An expectation value from energy bounds for a hindered plane rotor

(a) A plane rotor has H = −d²/dθ² + V with V = cos θ − 2 cos 2θ, on 2π-periodic functions and in units of its rotational constant. E₀ is its lowest energy. Enclose ⟨cos²θ⟩₀, the average in the eigenstate of energy E₀.
(b) As in (a), with V = 2 cos θ − 2 cos 2θ.
(c) As in (a), with V = 9 cos θ − 2 cos 2θ.

Bounds are rounded outwards (lower ones down, upper ones up). Gaps and percentages come from the rounded numbers as printed.

(a) The ground state has no node, so work among states even in θ. With c = cos θ ∈ [−1, 1], V = −4c² + c + 2.

If H + λO ≥ e, then E₀ + λ⟨O⟩₀ ≥ e. With an upper bound on E₀, each sign of λ bounds ⟨O⟩₀ from one side. Here O = c². Take ψ = 1 − 2c + 2c², so that ψ′ = (2 − 4c) sin θ. Averaging over the normalized measure, ⟨cⁿ⁺²⟩/⟨cⁿ⟩ = (n + 1)/(n + 2) and odd moments vanish, so ⟨c²⟩ = 1/2, ⟨c⁴⟩ = 3/8 and ⟨c⁶⟩ = 5/16. Then
  norm = ⟨4c⁴ − 8c³ + 8c² − 4c + 1⟩ = 3/2 + 4 + 1 = 13/2
  kinetic = ⟨−16c⁴ + 16c³ + 12c² − 16c + 4⟩ = −6 + 6 + 4 = 4
  potential = ⟨−16c⁶ + 36c⁵ − 32c⁴ + 8c³ + 8c² − 7c + 2⟩ = −5 − 12 + 4 + 2 = −11
and E₀ ≤ (4 − 11)/(13/2) = −14/13 < −1.076.

For real W(θ), integrating ‖ψ′ + Wψ‖² by parts gives H = A†A + U, with A = d/dθ + W and U = V + W′ − W². As A†A ≥ 0, H ≥ inf U, and a number lies under U if the difference can be written with no negative term.

With λ = 3, V becomes −c² + c + 2. For W = −sin θ,
  W′ = −c and W² = 1 − c²
  U = 1
so H + 3O ≥ 1. Hence ⟨O⟩₀ ≥ (1 + 14/13)/3 = 9/13 > 0.692.

With λ = −3, V becomes −7c² + c + 2. For W = (11c²/15 + 43c/30 − 26/15) sin θ,
  W′ = 11c³/5 + 43c²/15 − 16c/5 − 43/30 and W² = −121c⁶/225 − 473c⁵/225 + 923c⁴/900 + 1591c³/225 − 3143c²/900 − 1118c/225 + 676/225
  U = 121c⁶/225 + 473c⁵/225 − 923c⁴/900 − 1096c³/225 − 577c²/900 + 623c/225 − 1097/450
  U + 107/30 = (c + 1)(1 − c)[(c + 2/3)²[(1 − c)(121c/225 + 1298/675) + 114941/186300] + (1573/46575)(c − 1/33)²] ≥ 0
so H − 3O ≥ −107/30 > −3.567. Hence ⟨O⟩₀ ≤ (−107/30 + 14/13)/(−3) = 971/1170 < 0.830.

So 0.692 ≤ ⟨cos²θ⟩₀ ≤ 0.830, a gap of 53% of the observable's standard deviation (0.261). Numerically (uncertified) ⟨cos²θ⟩₀ ≈ 0.7647. On the same scale the lower bound misses it by 28%, and the upper by 25%.

(b) With c = cos θ ∈ [−1, 1], V = −4c² + 2c + 2.

Take ψ = 1 − 3c + 3c², so that ψ′ = (3 − 6c) sin θ. Averaging over the normalized measure, ⟨cⁿ⁺²⟩/⟨cⁿ⟩ = (n + 1)/(n + 2) and odd moments vanish, so ⟨c²⟩ = 1/2, ⟨c⁴⟩ = 3/8 and ⟨c⁶⟩ = 5/16. Then
  norm = ⟨9c⁴ − 18c³ + 15c² − 6c + 1⟩ = 27/8 + 15/2 + 1 = 95/8
  kinetic = ⟨−36c⁴ + 36c³ + 27c² − 36c + 9⟩ = −27/2 + 27/2 + 9 = 9
  potential = ⟨−36c⁶ + 90c⁵ − 78c⁴ + 18c³ + 14c² − 10c + 2⟩ = −45/4 − 117/4 + 7 + 2 = −63/2
and E₀ ≤ (9 − 63/2)/(95/8) = −36/19 < −1.894.

With λ = 3, V becomes −c² + 2c + 2. For W = (−11c/100 − 67/50) sin θ,
  W′ = −11c²/50 − 67c/50 + 11/100 and W² = −121c⁴/10000 − 737c³/2500 − 3567c²/2000 + 737c/2500 + 4489/2500
  U = 121c⁴/10000 + 737c³/2500 + 1127c²/2000 + 913c/2500 + 393/1250
  U − 23/100 = (c + 1)[(c + 1/2)²(121c/10000 + 1353/5000) + (287c/40000 + 67/4000)] ≥ 0
so H + 3O ≥ 23/100 = 0.23. Hence ⟨O⟩₀ ≥ (23/100 + 36/19)/3 = 4037/5700 > 0.708.

With λ = −7, V becomes −11c² + 2c + 2. For W = (3c²/5 + 119c/100 − 13/5) sin θ,
  W′ = 9c³/5 + 119c²/50 − 19c/5 − 119/100 and W² = −9c⁶/25 − 357c⁵/250 + 20639c⁴/10000 + 952c³/125 − 84639c²/10000 − 1547c/250 + 169/25
  U = 9c⁶/25 + 357c⁵/250 − 20639c⁴/10000 − 727c³/125 − 1561c²/10000 + 1097c/250 − 119/20
  U + 781/100 = (c + 1)(1 − c)[(c + 3/4)²[(1 − c)(9c/25 + 156/125) + 1244/625] + (299c/10000 + 24/625)] ≥ 0
so H − 7O ≥ −781/100 = −7.81. Hence ⟨O⟩₀ ≤ (−781/100 + 36/19)/(−7) = 11239/13300 < 0.846.

So 0.708 ≤ ⟨cos²θ⟩₀ ≤ 0.846, a gap of 56% of the observable's standard deviation (0.245). Numerically (uncertified) ⟨cos²θ⟩₀ ≈ 0.7841. On the same scale the lower bound misses it by 31%, and the upper by 25%.

(c) With c = cos θ ∈ [−1, 1], V = −4c² + 9c + 2.

Take ψ = 1 − 7c + 7c², so that ψ′ = (7 − 14c) sin θ. Averaging over the normalized measure, ⟨cⁿ⁺²⟩/⟨cⁿ⟩ = (n + 1)/(n + 2) and odd moments vanish, so ⟨c²⟩ = 1/2, ⟨c⁴⟩ = 3/8 and ⟨c⁶⟩ = 5/16. Then
  norm = ⟨49c⁴ − 98c³ + 63c² − 14c + 1⟩ = 147/8 + 63/2 + 1 = 407/8
  kinetic = ⟨−196c⁴ + 196c³ + 147c² − 196c + 49⟩ = −147/2 + 147/2 + 49 = 49
  potential = ⟨−196c⁶ + 833c⁵ − 1036c⁴ + 427c³ − 4c² − 19c + 2⟩ = −245/4 − 777/2 − 2 + 2 = −1799/4
and E₀ ≤ (49 − 1799/4)/(407/8) = −3206/407 < −7.87. That decimal is used below.

With λ = 5, V becomes c² + 9c + 2. For W = (−7c/12 − 29/12) sin θ,
  W′ = −7c²/6 − 29c/12 + 7/12 and W² = −49c⁴/144 − 203c³/72 − 11c²/2 + 203c/72 + 841/144
  U = 49c⁴/144 + 203c³/72 + 16c²/3 + 271c/72 − 469/144
  U + 25/6 = (c + 1)[(c + 2/3)²(49c/144 + 875/432) + (c/432 + 37/3888)] ≥ 0
so H + 5O ≥ −25/6 > −4.167. Hence ⟨O⟩₀ ≥ (−25/6 + 7.87)/5 = 1111/1500 > 0.740.

With λ = −12, V becomes −16c² + 9c + 2. For W = −(43/10) sin θ,
  W′ = −43c/10 and W² = 1849/100 − 1849c²/100
  U = 249c²/100 + 47c/10 − 1649/100
  U + 4677/250 = 249c²/100 + 47c/10 + 1109/500 = (249/100)(c + 235/249)² + 4/31125 ≥ 0
so H − 12O ≥ −4677/250 = −18.708. Hence ⟨O⟩₀ ≤ (−4677/250 + 7.87)/(−12) = 5419/6000 < 0.904.

So 0.740 ≤ ⟨cos²θ⟩₀ ≤ 0.904, a gap of 86% of the observable's standard deviation (0.191). Numerically (uncertified) ⟨cos²θ⟩₀ ≈ 0.8413. On the same scale the lower bound misses it by 53%, and the upper by 33%.